A two-dimensional donor in a disc with a magnetic field: local-energy bounds

In effective atomic units, H = ½(−i∇ + A)² − 1/r acts in the 2D continuum region r < 4, with ψ = 0 at r = 4. The vector potential A_φ = 0.125r describes a uniform field B = 0.25. States go as e^(imφ). Bound E, the second level with m = −2, from both sides. Levels are counted within that sector.

Bounds, including intermediate ones, are rounded outwards (lower ones down, upper ones up). Gaps and shortfalls come from the printed numbers.

Here ½(m/r + A_φ)² = 2/r² − 0.25 + 0.0078125r². The terms −0.25 + 0.0078125r² are at least −0.25. Removing the wall at r = 4 lowers every level, to the Coulomb level n = 2 + 3/2 = 7/2, so E ≥ −1²/(2·3.5²) − 0.25 ≥ −0.2909. A share 0.19 of the kinetic energy holds −1/r above its level n = 5/2, −0.08/0.19. The other 0.81 sees the empty cavity, whose second level exceeds 2.214, so E ≥ 0.81·2.214 − 0.08/0.19 − 0.25 ≥ 1.122. The tangent 1/r ≤ (7/8)/r² + 2/7 turns the empty cavity's Bessel order 2 into 3/2. That function's second positive zero exceeds 7.725, so E ≥ 7.725²/32 − 2/7 − 0.25 ≥ 1.329.

Put r = 4x and write the radial function as r² f(x). On 0 < x < 1,
  Hf = [−x f″ − 5f′ − (8 + 8x − 4x³)f]/(32x).
The boundary condition is f(1) = 0. Any such f with one simple node and a bounded local energy e = Hf/f is the second eigenfunction of H − e, with eigenvalue 0, so E lies between the extremes of e. The node is put at x = 7/12. For e to stay finite, f needs f′(0) = −(8/5)f(0) (the cusp), f″(1) = −5f′(1) and f″(7/12) = −(60/7)f′(7/12).

The simplest choice is f = 3287655 − 5260248x − 16567243x² + 45489292x³ − 37119888x⁴ + 10170432x⁵ = (1 − x)(7 − 12x)(469665 + 523341x − 1751392x² + 847536x³). Then e = (7663845 − 7078678x + 2277377x² − 1171731x³ − 1751392x⁴ + 847536x⁵)/(3757320 + 4186728x − 14011136x² + 6780288x³), which is least at x = 1 and greatest at x = 0, so 1.103 ≤ E ≤ 2.040.

Degree 7 allows:
  f = (1 − x)(7 − 12x)(245 + 273x − 694x² − 254x³ + 768x⁴ − 288x⁵) = 1715 − 2744x − 7105x² + 14684x³ + 1874x⁴ − 19656x⁵ + 14688x⁶ − 3456x⁷,
  f′ = −2744 − 14210x + 44052x² + 7496x³ − 98280x⁴ + 88128x⁵ − 24192x⁶,
  f″ = −14210 + 88104x + 22488x² − 393120x³ + 440640x⁴ − 145152x⁵,
  32x·Hf = 93492x − 229572x² − 113740x³ + 741080x⁴ − 767444x⁵ + 364592x⁶ − 82360x⁷ − 50976x⁸ + 58752x⁹ − 13824x¹⁰,
  e = (3339 + 864x − 7441x² + 4789x³ − 1654x⁴ + 322x⁵ + 768x⁶ − 288x⁷)/(1960 + 2184x − 5552x² − 2032x³ + 6144x⁴ − 2304x⁵).
Expand both polynomials in x^j(1 − x)^(7 − j):
j | numerator | denominator | ratio
0 | 3339 | 1960 | 1.704
1 | 24237 | 15904 | 1.524
2 | 67862 | 48712 | 1.393
3 | 97409 | 71568 | 1.361
4 | 77237 | 54776 | 1.410
5 | 32763 | 22336 | 1.467
6 | 6958 | 4760 | 1.462
7 | 699 | 400 | 1.748
The denominators are positive, so f has no other zero and e is a weighted mean of the ratios. Rows 3 and 7 prove 1.361 ≤ E ≤ 1.748.

Degree 8 does better:
  f = (1 − x)(7 − 12x)(245 + 273x − 561x² − 585x³ + 1043x⁴ − 377x⁵ + 12x⁶) = 1715 − 2744x − 6174x² + 9840x³ + 11684x⁴ − 29476x⁵ + 19763x⁶ − 4752x⁷ + 144x⁸,
  f′ = −2744 − 12348x + 29520x² + 46736x³ − 147380x⁴ + 118578x⁵ − 33264x⁶ + 1152x⁷,
  f″ = −12348 + 59040x + 140208x² − 589520x³ + 592890x⁴ − 199584x⁵ + 8064x⁶,
  32x·Hf = 82320x − 135296x² − 396356x³ + 1143252x⁴ − 1068140x⁵ + 482968x⁶ − 87176x⁷ − 81040x⁸ + 77900x⁹ − 19008x¹⁰ + 576x¹¹,
  e = (2940 + 3148x − 10651x² + 6524x³ − 2181x⁴ + 145x⁵ + 1019x⁶ − 377x⁷ + 12x⁸)/(1960 + 2184x − 4488x² − 4680x³ + 8344x⁴ − 3016x⁵ + 96x⁶).
Expand both polynomials in x^j(1 − x)^(8 − j):
j | numerator | denominator | ratio
0 | 2940 | 1960 | 1.500
1 | 26668 | 17864 | 1.493
2 | 93705 | 65680 | 1.427
3 | 173366 | 124016 | 1.398
4 | 186654 | 131264 | 1.422
5 | 118461 | 80000 | 1.481
6 | 42271 | 27736 | 1.524
7 | 7642 | 5160 | 1.481
8 | 579 | 400 | 1.448
Rows 3 and 6, rounded outwards, prove 1.397 ≤ E ≤ 1.525. Subdivision sharpens that to 1.431 ≤ E ≤ 1.500, with e least near x = 0.41.

The next level in the sector is Δ ≈ 1.93 higher. Polynomials that share a numerical solution's node, near x = 0.5807, are fitted to flatten e about its energy. Checked exactly, they give:
degree | lower | upper | gap/Δ | seconds
7 | 1.440 | 1.471 | 0.016 | 0.01
9 | 1.4556 | 1.4574 | 9.3e-4 | 0.02
11 | 1.456426 | 1.456501 | 3.9e-5 | 0.02
13 | 1.4564601 | 1.4564621 | 1.0e-6 | 0.04

At E ≈ 1.4565 the eigenfunction's series begins 1 − 1.6x − 3.48x² + 5.49x³ + 4.70x⁴ − 7.64x⁵, and f/1715 begins 1 − 1.6x − 3.6x² + 5.74x³ + 6.81x⁴ − 17.2x⁵. The printed f of degree 8 has ⟨r⟩ ≈ 2.201, against 2.209 for the eigenfunction (both uncertified). Its bounds are 0.036 Δ apart, while its mean energy is only 6.9e-5 Δ below E (from unrounded values). With the node held at 7/12, the fit of degree 13 gives only 1.433 ≤ E ≤ 1.486, a gap of 0.027 Δ. The comparison bounds fall short of the best upper bound by 0.91 Δ (free atom), 0.17 Δ (shared kinetic energy) and 0.066 Δ (inverse-square tangent).

Local-energy bounds on the same level as the outer wall moves:
outer wall's r | lower | upper
2.8 | 3.5058 | 3.5059
3.6 | 1.9070 | 1.9071
4 | 1.4564 | 1.4565
5.2 | 0.7086 | 0.7087